Klein–Gordon levels of a spinless particle in a half-screened charge, from both sides

In the continuum in three dimensions (ħ = c = 1, unit mass), (E − V)²ψ = (1 − ∇²)ψ with V = −0.1(1 + e^(−r))/r. The less singular solution is taken at r = 0. Bound the lowest positive E for ℓ = 0, ℓ = 1 and ℓ = 2. Errors are relative to the binding energy 1 − E.

Bounds are rounded outwards (lower ones down, upper ones up). Errors come from the printed numbers.

In each sector, and for any φ(r), completing a square gives 1 − ∇² ≥ M = 1 + φ′ + (2ℓ + 2)φ/r − φ². A solution needs (E − V)² ≥ M somewhere, and V ≤ 0, so E ≥ inf L with L = V + √M. From above, a trial energy E < 1 is at or above the level once ⟨(E − V)²⟩ ≥ 1 + ⟨p²⟩ in some state, so any reduced radial function u gives E ≤ ⟨V⟩ + √(1 + ⟨p²⟩ − ⟨V²⟩ + ⟨V⟩²). From a simple start, and with coefficients from convex optimization, each step adds the term that does best and can be rounded and proved in interval arithmetic, with near ties going to the shorter formula. A few of the others, picked by rank, are compared with it, using unrounded and uncertified optima. The tables give L at a few radii, the lower bound's error, and the time to round and prove it. Errors are measured from the middle of a validated node count's interval.

Take ℓ = 0. As V ≥ −0.2/r, N = ½ + √(0.25 − 0.04) ≈ 0.958258 gives E ≥ N/√(N² + 0.04) ≥ 0.9789 (285%).
1. With φ = 0.13/r + 0.102, M = 0.1131/r² + 0.17748/r + 0.989596 and L ≥ 0.99422, tightest at r ≈ 9.6.
2. Adding e^(−0.5r) removes 76% of the error. That gain would be 79% as large with r/√(4 + r²) and 15% with 1/(20 + r). With φ = 0.073/r + 0.1048 + 0.0424e^(−0.5r), M = 0.067671/r² + 0.1942992/r + 0.98901696 + 0.0786096e^(−0.5r)/r − 0.03008704e^(−0.5r) − 0.00179776e^(−r) and L ≥ 0.994444, tightest at r ≈ 5.8 and 25.
3. Adding r/(0.25 + r²) removes 53% of the error. That gain would be 67% as large with r/√(4 + r²) and 19% with e^(−0.02r). With φ = 0.048/r + 0.1043 + 0.037e^(−0.5r) + 0.0245r/(0.25 + r²), φ′ + 2φ/r = 0.048/r² + 0.2086/r + 0.0185(4/r − 1)e^(−0.5r) + 0.098(3 + 4r²)/(1 + 4r²)² and L ≥ 0.994481, tightest at r ≈ 6.4 and 21.
4. Adding r/√(4 + r²) removes 31% of the error. That gain would be 72% as large with r e^(−0.5r) and 1.4% with 1/(10 + r). With φ = 0.045/r + 0.13 + 0.027e^(−0.5r) + 0.0201r/(0.25 + r²) − 0.02559r/√(4 + r²), φ′ + 2φ/r = 0.045/r² + 0.26/r + 0.0135(4/r − 1)e^(−0.5r) + 0.0804(3 + 4r²)/(1 + 4r²)² − 0.05118(6 + r²)/(4 + r²)^(3/2) and L ≥ 0.994491, tightest at r ≈ 1.6, 6.1 and 21.
A node count gives 0.99451341 < E < 0.99451342.
step | L(2) | L(5.8) | L(12) | L(22) | L(40) | error | time
1 | 0.99519 | 0.99442 | 0.99425 | 0.99440 | 0.99455 | 5.3% | 50 ms
2 | 0.995009 | 0.994444 | 0.994473 | 0.994448 | 0.994454 | 1.3% | 0.1 s
3 | 0.994901 | 0.994485 | 0.994494 | 0.994481 | 0.994496 | 0.59% | 0.2 s
4 | 0.994533 | 0.994492 | 0.994502 | 0.994492 | 0.994501 | 0.41% | 0.3 s
u = r e^(−0.11r) has ⟨p²⟩ = 0.0121, ⟨V⟩ = −21131/1860500 ≈ −0.0113577 and ⟨V²⟩ = 298991/846375000 ≈ 0.0003533, so the root is about 1.0059203 and E ≤ 0.994563 (0.90%). u = r^0.92 e^(−0.104r) has ⟨p²⟩ ≈ 0.01287619, ⟨V⟩ ≈ −0.01174845 and ⟨V²⟩ ≈ 0.00044613, so the root is about 1.00626442 and E ≤ 0.9945160 (0.047%). The Schrödinger level, near 0.994671 with its rest mass, is too high by about 2.9%.

Take ℓ = 1. As V ≥ −0.2/r, N = ½ + √(2.25 − 0.04) ≈ 1.98661 gives E ≥ N/√(N² + 0.04) ≥ 0.99497 (302%).
1. With φ = 0.033/r + 0.0496, M = 0.097911/r² + 0.1951264/r + 0.99753984 and L ≥ 0.9987387, tightest at r ≈ 38.
2. Adding r/(4 + r²) removes 99% of the error. That gain would be 88% as large with r/(2 + r). With φ = 0.08/r + 0.050026 − 0.07631r/(4 + r²), M = 0.2336/r² + 0.19209984/r + 0.997497399324 − 0.3693404/(4 + r²) + 0.00763496812r/(4 + r²) + 0.1467967839r²/(4 + r²)² and L ≥ 0.99874787, tightest at r ≈ 75.
A node count gives 0.9987479897 < E < 0.9987479899.
step | L(10) | L(28) | L(47) | L(72) | L(100) | error | time
1 | 0.998975 | 0.9987427 | 0.9987399 | 0.9987455 | 0.9987504 | 0.74% | 60 ms
2 | 0.99875293 | 0.99874788 | 0.99874788 | 0.99874788 | 0.99874788 | 0.0096% | 0.2 s
u = r² e^(−0.05r) has ⟨p²⟩ = 1/400 = 0.0025, ⟨V⟩ = −7321/2928200 ≈ −0.0025001708 and ⟨V²⟩ ≈ 0.0000083468, so the root is about 1.0012481731 and E ≤ 0.998748003 (0.0011%).

Take ℓ = 2. As V ≥ −0.2/r, N = ½ + √(6.25 − 0.04) ≈ 2.99199 gives E ≥ N/√(N² + 0.04) ≥ 0.99777 (301%).
1. With φ = 0.019/r + 0.03321, M = 0.094639/r² + 0.19799802/r + 0.9988970959 and L ≥ 0.9994431, tightest at r ≈ 90.
2. Adding r/(25 + r²) removes 99% of the error. That gain would be 92% as large with r/(5 + r). With φ = 0.02/r + 0.0333374 − 0.018r/(25 + r²), M = 0.0996/r² + 0.198690904/r + 0.99888861776124 − 0.12528/(25 + r²) + 0.0012001464r/(25 + r²) + 0.035676r²/(25 + r²)² and L ≥ 0.999444154, tightest at r ≈ 68 and ∞.
A node count gives 0.99944416636 < E < 0.99944416637.
step | L(30) | L(65) | L(100) | L(150) | L(200) | error | time
1 | 0.9994638 | 0.9994439 | 0.9994432 | 0.9994440 | 0.9994447 | 0.19% | 70 ms
2 | 0.999444472 | 0.999444154 | 0.999444157 | 0.999444159 | 0.999444158 | 0.0022% | 0.2 s
u = r³ e^(−0.033r) has ⟨p²⟩ = 0.001089, ⟨V⟩ ≈ −0.0011000001 and ⟨V²⟩ ≈ 0.0000014520, so the root is about 1.0005442309 and E ≤ 0.999444231 (0.012%). u = r^3.01 e^(−0.0335r) has ⟨p²⟩ ≈ 0.00111480804, ⟨V⟩ ≈ −0.00111295688 and ⟨V²⟩ ≈ 0.00000148542, so the root is about 1.00055712545 and E ≤ 0.9994441686 (0.00040%).

Without the node counts, the best bounds above put the steps from one of these levels to the next between 0.004231 and 0.004258, and between 0.00069615 and 0.00069630.